The dipole moment μ_y of nitroethylene from density matrices under an energy cap

Nitroethylene, C₂H₃NO₂, is the planar all-trans zigzag CH₂–CH(NO₂), numbered 1 to 2 in that order, with N3(O4, O5) on C2. Its chain bonds lie in the yz plane at ±30° to +y, with the even atoms towards +z, and all its angles are 120°, with the zigzag continued by the NO₂ on C2. It has C1–C2 = 1.33, C2–N3 = 1.45, N3–O4 = 1.23 and C–H = 1.09 Å. Ĥ is the Coulomb Hamiltonian of 6 π electrons (32 more are frozen) in 5 orbitals: π₁² π₂² π₃² of Hartree–Fock (RHF) in cc-pVDZ, and the 2 virtual π combinations closest to the STO-3G space. Its rounded integrals define a finite-basis problem, not the continuum one. Energies are in mEh, with totals counted from E(RHF) = −281.519 Eh. The Fock levels are π₁ −714 (53% on N3), π₂ −441 (53% on O5), π₃ −435 (46% on C2), π₄ 111 (31% on N3) and π₅ 276 (40% on C2). Percentages are uncertified weights of orbitals on atoms and, below, of vectors in excitations i → a of the RHF determinant (only the largest are listed).

ψ is the lowest of 50 ¹A′ states (in Cs), and A is the dipole moment μ_y, Σqy over all charges q, about the centre of nuclear charge (in D). Operators are projected on these states. Enclose ⟨A⟩ in ψ by semidefinite programs over the 190 elements of the one- and two-electron density matrices, given the electron number N, the spin S and an upper bound U on the energy. Bounds are rounded outwards. Widths are taken from the printed bounds; other table entries, intermediate steps and diagnostics use unrounded values.

The one-electron matrix of A has the rounded eigenvalues −7.61, −2.65, −2.56, 3.53, 8.94, and the frozen electrons add 1.91. Filling the unrounded ones from either end with 3 pairs gives A₋ = −23.8 ≤ A ≤ A₊ = 21.8. Shell by shell, RHF gives 1.914 (frozen electrons) − 2×3.350 (π₁) − 2×4.430 (π₂) + 2×4.506 (π₃) ≈ −4.63. Every state has ⟨O†O⟩ ≥ 0 for O ~ aa (D), a†a† (Q) and a†a (G), and ⟨O†O + OO†⟩ ≥ 0 for aaa (T1) and a†aa (T2). For O ~ a†a that keep its spin and spatial symmetry, the eigenstate ψ also obeys 10 Brillouin equations ⟨[Ĥ, O]⟩ = 0 (B) and, being the lowest, stability, ⟨[O†, [Ĥ, O]]⟩ ≥ 0 (St). So ⟨A⟩ lies between the extremes of A over all density matrices that pass these tests and have ⟨Ĥ⟩ ≤ U; no gap is needed. With U = −69.18, from full CI, verified dual solutions give these intervals, whose widths are in units of 0.823, the distance from RHF's −4.634 to the uncertified true −3.811:
conditions | largest block | seconds | energy ≥ | ⟨A⟩ | width
D and occupations ≤ 2 | 15 | 0.13 | −1142 | [−23.8, 18.0] | 51
DQ | 15 | 0.16 | −92 | [−6.2, −1.6] | 5.6
DQG | 25 | 0.36 | −70.7 | [−4.5, −3.2] | 1.6
DQG + B | 25 | 0.35 | −70.7 | [−4.06, −3.58] | 0.58
DQG + T1 + T2 | 125 | 4.0 | −69.187 | [−3.848, −3.775] | 0.089
DQG + T1 + T2 + B | 125 | 4.6 | −69.187 | [−3.824, −3.798] | 0.032

B removes 63% of the DQG width. It cannot raise the energy bound, since the relaxed set is closed under orbital rotations. T1 and T2 take the distance from that bound to U from 1.52 to 0.007, for which a square-root law predicts a width of 1.3×√(0.007/1.52) ≈ 0.088; it is 0.073. Keeping occupations between 0 and 2, DQG + B gives [−4.16, −3.50] without D, [−5.5, −2.4] without Q and [−4.8, −2.7] without G.

On states of this N and S, with the squares O†O sorted by O's spin, the DQG certificates read, with rounded multipliers, A + 4.5 ⪰ 0.203(U − Ĥ) + squares, whose mean in ψ includes 40% from singlet G, 27% from triplet G and 20% from singlet Q; and −3.2 − A ⪰ 0.193(U − Ĥ) + squares, whose mean in ψ includes 44% from singlet G, 20% from singlet Q and 19% from triplet G. DQG's extreme one-electron density matrices (uncertified) differ most in:
element | of A | at the minimum | in ψ | at the maximum
π₃–π₄ | 2.44 | 0.016 | 0.077 | 0.109
π₂–π₄ | 2.49 | −0.022 | 0.024 | 0.066
π₁–π₄ | 0.86 | 0.051 | 0.061 | 0.085
π₄ | −0.61 | 0.104 | 0.116 | 0.137
The minimum has |⟨[Ĥ, O]⟩| = 45 for the rotation of π₂ into π₄, and a violated doublet T2 condition, led by a†(π₄) a(π₅) a(π₃). The maximum has |⟨[Ĥ, O]⟩| = 47 for the rotation of π₂ into π₄, and a violated doublet T2 condition, led by a†(π₄) a(π₅) a(π₃).

Looser caps give these intervals, beside the extremes over genuine states under the same cap:
cap U | all ¹A′ states (uncertified) | DQG | DQG + B | DQG + B + St
none | – | [−23.8, 21.8] | [−21.5, 21.3] | [−13.4, 10.5]
0 (RHF) | [−8.2, −0.02] | [−8.3, 0.2] | [−6.0, −1.5] | [−6.0, −1.5]
−66.2 (CISD) | [−4.6, −3.0] | [−4.9, −2.8] | [−4.21, −3.38] | [−4.21, −3.38]
−69.18 (full CI) | [−3.833, −3.789] | [−4.5, −3.2] | [−4.06, −3.58] | [−4.06, −3.58]

Under the RHF and CISD caps, DQG + B gives a narrower interval than perfect knowledge of which density matrices belong to states would. With no cap, B and St leave 52% of DQG's interval, and B alone 94%. The RHF value, −4.6339, is first excluded by DQG, and DQG + T1 + T2 + B proves that correlation in this space raises ⟨A⟩ by 0.809 to 0.836 D. ⟨A⟩ is negative, as DQ is the first to prove.